The Ge–C spin correlation in triplet GeC from energy bounds alone

GeC has a bond of 1.80 Å, with z pointing from Ge to C. Ĥ is the Coulomb Hamiltonian of 8 electrons (30 more are frozen) in 8 orbitals: 7σ² 8σ² 4π³ 9σ¹ of Hartree–Fock (ROHF) in cc-pVTZ, and the 3 virtual combinations closest to the STO-3G space. Its rounded integrals define a finite-basis problem, not the continuum one. Energies are in mEh, with totals counted from E(ROHF) = −2113.102 Eh. The spin-averaged Fock levels are 7σ −818 (60% on C), 8σ −477 (84% on Ge), 4π −315/−161, 9σ −192 (85% on C), 5π 153/162 and 10σ 490 (62% on Ge). Percentages are uncertified weights of orbitals on atoms and, below, of vectors in excitations i → a of the ROHF determinant (only the largest are listed).

ψ is the lowest of 592 ³B₂ states (in C₂v), and A is the Ge–C spin correlation, the scalar product of the valence spins on the two atoms. Operators are projected on these states. Atomic orbitals are the valence STO-3G functions, projected on the active orbitals and Löwdin-orthogonalized. Enclose ⟨A⟩ in ψ from the concavity of the lowest energy of Ĥ + λA, using a sharp floor under the second level and these trial states, found anew at each λ in fixed orbitals: configuration interaction truncated by excitation rank. Bounds are rounded outwards. Widths are taken from the printed bounds; other table entries, intermediate steps and diagnostics use unrounded values.

As exceptions, the worked example's bounds on ⟨A⟩, its δ, each λ* and ratios quoted in the text come from the printed numbers. The Ritz bound U is rounded up, and Temple's L down.

The ROHF value is −0.548. A's spectrum lies between A₋ = −3 and A₊ = 0.25. With ψ as a trial state, the lowest ³B₂ level of Ĥ + λ(A + 0.5) obeys E₀(λ) ≤ E₀(0) + λ(⟨A⟩ + 0.5). So ⟨A⟩ is enclosed by a Ritz bound U ≥ E₀(0) and Temple's L = E − σ²/(β − E) ≤ E₀(±λ), where E and σ are a trial state's mean energy and spread. β is the second level (at λ = 0, 37% 8σ → 9σ) rounded down, and is proved by an untimed Cholesky factorization after lifting the lowest state. λ is in mEh.

CISDTQ (502 functions) has U = −87.10. At λ = 20, L = −94.387 − 20.989²/(37 + 94.387) > −97.75, so ⟨A⟩ ≥ −0.5 + (−97.75 + 87.10)/20 ≈ −1.04. At λ = −50, L = −77.343 − 18.031²/(80 + 77.343) ≈ −79.41, so ⟨A⟩ ≤ −0.5 + (−87.10 + 79.41)/50 ≈ −0.65.
λ | E | σ | β | L | ⟨A⟩
−200 | −95.08 | 14.6 | 28 | −96.83 | ≤ −0.45
−100 | −77.09 | 17.0 | 75 | −78.99 | ≤ −0.58
−50 | −77.34 | 18.0 | 80 | −79.41 | ≤ −0.65
−20 | −81.85 | 18.9 | 64 | −84.30 | ≤ −0.64
−10 | −84.24 | 19.3 | 58 | −86.85 | ≤ −0.52
0 | −87.10 | 19.7 | 52 | −89.91 | –
5 | −88.72 | 20.0 | 48 | −91.66 | ≥ −1.42
10 | −90.48 | 20.3 | 45 | −93.53 | ≥ −1.15
20 | −94.39 | 21.0 | 37 | −97.75 | ≥ −1.04
50 | −109.56 | 23.9 | 13 | −114.22 | ≥ −1.05
100 | −147.20 | 32.0 | −38 | −156.56 | ≥ −1.20

Summed over excited states, the uncertified curvature −E₀″(0) is χ = 2×0.264²/139 (37% 8σ → 9σ) + 2×0.181²/204 (81% 4π → 5π) + 2×0.465²/295 (47% 8σ 4π → 9σ 5π) + 2×0.370²/415 (65% 4π² → 5π²) + … ≈ 0.00512. If the uncertainty δ = U − L(0) = 2.81 and χ stayed constant, ±λ would give a width of 2δ/λ + χλ, which is least, 0.34, at λ* = √(5.62/0.00512) ≈ 33. Of the actual 0.39, rounding aside, about 52% comes from the errors of L, 45% from curvature and the rest from the error of U.

For each trial space, trying round λ in a range set by λ*, the excitation gap and A's spread, and with the width in units of 0.264, the distance from ROHF's −0.548 to the uncertified true −0.812:
trial | dimension | ms each | δ | λ* | best λ tried | lower | upper | width
ROHF | 1 | <0.1 | 1600 | 790 | 20, −100 | A₋ | A₊ | 12
CIS | 14 | 0.2 | 1300 | 710 | 50, −200 | A₋ | A₊ | 12
CISD | 91 | 0.5 | 84 | 180 | 100, −200 | A₋ | 0.1 | 12
CISDT | 288 | 4 | 42 | 130 | ±100 | −2.2 | −0.3 | 7.2
CISDTQ | 502 | 14 | 2.8 | 33 | 20, −50 | −1.04 | −0.65 | 1.5
CISDTQ5 | 582 | 21 | 0.35 | 12 | ±10 | −0.88 | −0.75 | 0.49

From CISDTQ to CISDTQ5, δ shrinks 8.0-fold and the width 3.0-fold. The ROHF value, −0.548, is first excluded by CISDTQ, and CISDTQ5 proves that correlation in this space lowers ⟨A⟩ by 0.20 to 0.34. ⟨A⟩ is negative, as CISDT is the first to prove.

Varying Ge–C, with new orbitals, CISDTQ5 gives:
Ge–C | ROHF value | β − U | δ | λ | lower | upper
1.60 Å | −0.58 | 146 | 0.22 | ±10 | −0.863 | −0.776
1.80 Å | −0.55 | 139 | 0.35 | ±10 | −0.88 | −0.75
2.10 Å | −0.45 | 109 | 0.55 | ±10 | −0.91 | −0.72
2.40 Å | −0.28 | 81 | 0.54 | ±10 | −0.88 | −0.67
2.90 Å | −0.06 | 38 | 0.42 | ±10 | −0.65 | −0.43